Ground-state bootstrap of an anharmonic well in a magnetic field

A spinless particle of unit mass and charge moves in ℝ², with ħ = 1, in a uniform field B = 0.5 across the plane. H = ½(p − A)² + V, with A = ½B(−y, x) and
  V = −0.5(x² + y²) − 0.25(x² + y²)² − x²y² + 0.5(x² + y²)³ − 0.5x − 3x².
Bound the ground energy E₀ on both sides.

Bounds, including those on V and trial energies, are rounded outwards (lower ones down, upper ones up). Widths, growth factors and percentages come from the printed numbers, and keep two significant digits.

Expanded,
  H = 0.5p_x² + 0.5p_y² − 0.25xp_y + 0.25yp_x + 0.5x⁶ + 1.5x⁴y² + 1.5x²y⁴ + 0.5y⁶ − 0.25x⁴ − 1.5x²y² − 0.25y⁴ − 3.46875x² − 0.46875y² − 0.5x.
Means are averaged over the symmetry y → −y with complex conjugation. The equations of motion are
  i[H, x] = p_x + 0.25y
  i[H, y] = p_y − 0.25x
  i[H, p_x] = 0.25p_y − 3x⁵ − 6x³y² − 3xy⁴ + x³ + 3xy² + 6.9375x + 0.5
  i[H, p_y] = −0.25p_x − 3x⁴y − 6x²y³ − 3y⁵ + 3x²y + y³ + 0.9375y
and stationarity gives
  O = y: ⟨p_y⟩ − 0.25⟨x⟩ = 0
  O = p_x: (4⟨p_y⟩ − 48⟨x⁵⟩ − 96⟨x³y²⟩ − 48⟨xy⁴⟩ + 16⟨x³⟩ + 48⟨xy²⟩ + 111⟨x⟩ + 8)/16 = 0
  O = xy: ⟨xp_y⟩ + ⟨yp_x⟩ − 0.25⟨x²⟩ + 0.25⟨y²⟩ = 0
  O = xp_x: (16⟨p_x²⟩ + 4⟨xp_y⟩ + 4⟨yp_x⟩ − 48⟨x⁶⟩ − 96⟨x⁴y²⟩ − 48⟨x²y⁴⟩ + 16⟨x⁴⟩ + 48⟨x²y²⟩ + 111⟨x²⟩ + 8⟨x⟩)/16 = 0
  O = yp_y: (16⟨p_y²⟩ − 4⟨xp_y⟩ − 4⟨yp_x⟩ − 48⟨x⁴y²⟩ − 96⟨x²y⁴⟩ − 48⟨y⁶⟩ + 48⟨x²y²⟩ + 16⟨y⁴⟩ + 15⟨y²⟩)/16 = 0
No operator lowers the ground energy, so ⟨O†[H, O]⟩ ≥ 0:
  O = x − iy: −⟨xp_y⟩ + ⟨yp_x⟩ + 0.25⟨x²⟩ + 0.25⟨y²⟩ + 1 ≥ 0
  O = p_x + ip_y: (−4⟨p_x²⟩ − 4⟨p_y²⟩ + 48⟨x⁵p_y⟩ − 48⟨x⁴yp_x⟩ + 96⟨x³y²p_y⟩ − 96⟨x²y³p_x⟩ + 48⟨xy⁴p_y⟩ − 48⟨y⁵p_x⟩ − 16⟨x³p_y⟩ + 48⟨x²yp_x⟩ − 48⟨xy²p_y⟩ + 16⟨y³p_x⟩ − 111⟨xp_y⟩ + 15⟨yp_x⟩ − 8⟨p_y⟩ + 144⟨x⁴⟩ + 288⟨x²y²⟩ + 144⟨y⁴⟩ − 48⟨x²⟩ − 48⟨y²⟩ − 63)/16 ≥ 0
  O = p_x − ip_y: (4⟨p_x²⟩ + 4⟨p_y²⟩ − 48⟨x⁵p_y⟩ + 48⟨x⁴yp_x⟩ − 96⟨x³y²p_y⟩ + 96⟨x²y³p_x⟩ − 48⟨xy⁴p_y⟩ + 48⟨y⁵p_x⟩ + 16⟨x³p_y⟩ − 48⟨x²yp_x⟩ + 48⟨xy²p_y⟩ − 16⟨y³p_x⟩ + 111⟨xp_y⟩ − 15⟨yp_x⟩ + 8⟨p_y⟩ + 144⟨x⁴⟩ + 288⟨x²y²⟩ + 144⟨y⁴⟩ − 48⟨x²⟩ − 48⟨y²⟩ − 63)/16 ≥ 0
  O = p_x − ix: (−32⟨p_x²⟩ + 8⟨xp_y⟩ − 8⟨yp_x⟩ − 96⟨x⁶⟩ − 192⟨x⁴y²⟩ − 96⟨x²y⁴⟩ + 272⟨x⁴⟩ + 384⟨x²y²⟩ + 48⟨y⁴⟩ + 174⟨x²⟩ − 48⟨y²⟩ + 16⟨x⟩ − 95)/32 ≥ 0
  O = p_y − iy: (−32⟨p_y²⟩ + 8⟨xp_y⟩ − 8⟨yp_x⟩ − 96⟨x⁴y²⟩ − 192⟨x²y⁴⟩ − 96⟨y⁶⟩ + 48⟨x⁴⟩ + 384⟨x²y²⟩ + 272⟨y⁴⟩ − 48⟨x²⟩ − 18⟨y²⟩ + 1)/32 ≥ 0
Products of x and p are Weyl-ordered.

The lowest Landau level and V ≥ −4.873, which a sum of squares proves, give E₀ ≥ −4.623.

By themselves, squares O†O with O above weight 3 add nothing, since their leading terms can't cancel. They count in the rows that impose both ⟨O†O⟩ ≥ 0 and ⟨O†[H, O]⟩ ≥ 0. The weights are 1 for x and y and 3 for each momentum. The table has the least and greatest ⟨H⟩ that the constraints allow, for all O up to a weight, from exactly checked semidefinite duals. The width between them is relative to E₀ − min V ≈ 3.52.

constraints | free moments | lower | upper | width | seconds
squares only | 27 | −1.70 | none | — | 0.03
both, weight 3 | 27 | −1.70 | 0.50 | 0.63 | 0.08
both, weight 4 | 48 | −1.375 | −0.28 | 0.31 | 0.3
both, weight 5 | 76 | −1.3558 | −0.49 | 0.25 | 1
both, weight 6 | 106 | −1.350191 | −1.20 | 0.043 | 4
both, weight 7 | 148 | −1.35015234 | −1.350136 | 4.6×10⁻⁶ | 15
both, weight 8 | 202 | −1.35015198 | −1.35015193 | 1.4×10⁻⁸ | 68

A trial state with 46 oscillator states a mode gives E₀ ≤ −1.35015197. With constraints left out at weight 6, each bound's distance from the opposite end of the best interval, [−1.35015198, −1.35015197], grows by the factor in brackets:

restriction | lower | upper
momenta appear in no product | −1.396 (×1200) | 0.30 (×11)
no product of two momenta | −1.350244 (×2.4) | −0.63 (×4.8)
no O above weight 3 mixes variables | −1.365 (×380) | −0.37 (×6.5)
⟨O†[H, O]⟩ ≥ 0 only to weight 5, stationarity kept | −1.350218 (×1.7) | −1.14 (×1.4)
⟨O†O⟩ only to weight 5 | −1.3513 (×29) | −0.75 (×4.0)

With ⟨H⟩ at most the trial state's energy, the constraints bound other means, beside uncertified values.

mean of | certified at weight 6 | an optimum with squares only
L = xp_y − yp_x | [0.24572, 0.24627] | 0.28
x² + y² | [1.37364, 1.37413] | 1.50
x | [0.9752, 0.9771] | 0.40
x² − y² | [0.91487, 0.91546] | 1.07
(x² + y²)² | [2.4369, 2.4382] | 2.44

The trial states (x + iy)ᵐ exp(−(x² + y²)/4v) have energies
  m = 0: 0.25/v − 3.9375v − 3v² + 24v³ ≤ −0.006 at v = 0.34
  m = 1: 0.5/v − 0.25 − 7.875v − 9v² + 96v³ ≤ 0.705 at v = 0.26
At B = 0, weight 6 and a trial state put the ground energy in [−1.362506, −1.362461], so the diamagnetic shift is in [0.0123090, 0.0123541]. Keeping the zero-field state adds B²⟨x² + y²⟩/8 ≈ 0.0428, which is 250% above the shift's upper bound. In other fields, at weight 6:

B | E₀ | ⟨xp_y − yp_x⟩
0.25 | [−1.36, −1.19] | [0.1155, 0.1254]
0.75 | [−1.34, −1.20] | [0.358, 0.380]
1 | [−1.32, −1.19] | [0.485, 0.512]